Bounds from concavity in the site-dependent Hubbard model on the strained honeycomb lattice at n = 1

Spin-½ electrons move on an infinite two-dimensional lattice with sites A and B in each cell. Each cell's bonds, with the far end's cell offset in brackets, are of two types:
  α (zigzag chains): B–A(1,0), B–A(0,1), with t = 1
  β (between chains): A–B, with t = 0.7
Each site has three bonds.

  H = −Σ_bonds t T_ij + Σ_sites (U/2) q_i²,

with T_ij = Σ_σ (c†_iσ c_jσ + h.c.) and q_i = n_i − 1. Here U = 6 on A; U = 0 on B. There is n = 1 electron per site, and e is the ground-state energy per site. Let x = 0.7 be the hopping on the β bonds. What do energy bounds at other values of x prove about w = ⟨∂H/∂x⟩ per site, in any ground state at x = 0.7?

Bounds on e and w are rounded outwards (lower ones down, upper ones up). Gaps come from the printed numbers.

Here w = −0.5⟨T_ij on β bonds⟩, averaged over equivalent terms. The ground state at x = 0.7 is a trial state at any other x, so e(x) ≤ e(0.7) + (x − 0.7)w. A lower bound at a larger x therefore limits w from below, and one at a smaller x from above.

Lower bounds come from Anderson's argument. In a symmetry-averaged state equivalent terms have equal means, so one cell of H has the same mean as any cluster operator h with the same total coefficient for each type of term. That mean is at least the lowest level of h over all particle numbers. The coefficients are optimized on the sites A00 B00 A01 A10, and then on A01 B01 A02 B10 A11 B11 A12 A21, there with T_ij and S_i·S_j allowed on further pairs (S_i the spin at i), in 28 s a point. Sites are named by position, so B10 is site B of cell (1,0). Upper bounds are from mean-field states or strips in matrix-product states of bond dimension up to 64. The gap between the two is given relative to the energy that the upper bound gains over uncorrelated sites, filled at random so as to minimize just the on-site terms. These have energy 0.

At x = 0.7, with sites numbered from 1 as listed, the coefficients on four sites round to
  h = −2(T_23 + T_24)/2 − 0.7 T_12 + 0.38 q_1² + 2.62(q_3² + q_4²)/2.
With 0, 1, 2, … electrons the lowest levels are about 3.00, 0.71, −1.32, −2.09, −2.423, −2.09, −1.32, 0.71, 3.00. The proved minimum gives e ≥ −2.4234/2 ≥ −1.212.

At x = 1.4, the coefficients on four sites round to
  h = −2(T_23 + T_24)/2 − 1.4 T_12 + 1.81 q_1² + 1.19(q_3² + q_4²)/2.
The levels are about 3.00, 0.17, −2.13, −2.83, −3.210, −2.83, −2.13, 0.17, 3.00. The proved minimum gives e ≥ −3.2102/2 ≥ −1.606.

The table's other lower bounds, including all those on 8 sites, come from separate certificates that are not shown. Unless stated otherwise, what follows uses the better lower bound in each row.
x | lower bound, 4 sites | lower bound, 8 sites | upper bound | gap
0 | −0.981 | −0.851 | – | –
0.175 | −0.997 | −0.859 | – | –
0.35 | −1.043 | −0.884 | −0.747 | 18%
0.525 | −1.121 | −0.924 | – | –
0.7 | −1.212 | −0.979 | −0.791 | 24%
1.05 | −1.404 | −1.130 | – | –
1.4 | −1.606 | −1.327 | −1.091 | 22%
2.1 | −2.030 | −1.816 | – | –
2.8 | −2.540 | −2.390 | – | –

The chords from x = 0.7 are:
  to 0: w ≤ (−0.791 + 0.851)/0.7 ≤ 0.086
  to 0.175: w ≤ (−0.791 + 0.859)/0.525 ≤ 0.130
  to 0.35: w ≤ (−0.791 + 0.884)/0.35 ≤ 0.266
  to 0.525: w ≤ (−0.791 + 0.924)/0.175 ≤ 0.760
  to 1.05: w ≥ (−1.130 + 0.791)/0.35 ≥ −0.969
  to 1.4: w ≥ (−1.327 + 0.791)/0.7 ≥ −0.766
  to 2.1: w ≥ (−1.816 + 0.791)/1.4 ≥ −0.733
  to 2.8: w ≥ (−2.390 + 0.791)/2.1 ≥ −0.762
So −0.733 ≤ w ≤ 0.086, from x = 2.1 and 0. The trial state has −0.260 (uncertified). With four sites the range is −0.833 to 0.272. The short chord to 1.05 is not the best, and over so small a step the gap 0.188 amounts to 0.54 in w.

At x = 0.35 the best chords go to 1.05 and 0: w ≥ (−1.130 + 0.747)/0.7 ≥ −0.548 and w ≤ (−0.747 + 0.851)/0.35 ≤ 0.298, against −0.114 in the trial state.
At x = 1.4 the best chords go to 2.8 and 0.35: w ≥ (−2.390 + 1.091)/1.4 ≥ −0.928 and w ≤ (−1.091 + 0.884)/1.05 ≤ −0.197, against −0.687 in the trial state.
These two ranges overlap, so they do not prove that w changes at all. Concavity also fills in the table: e(0.875) is at least the average of −0.979 and −1.130, so at least −1.055, and at most −0.791 + 0.175 × (0.086) ≤ −0.775.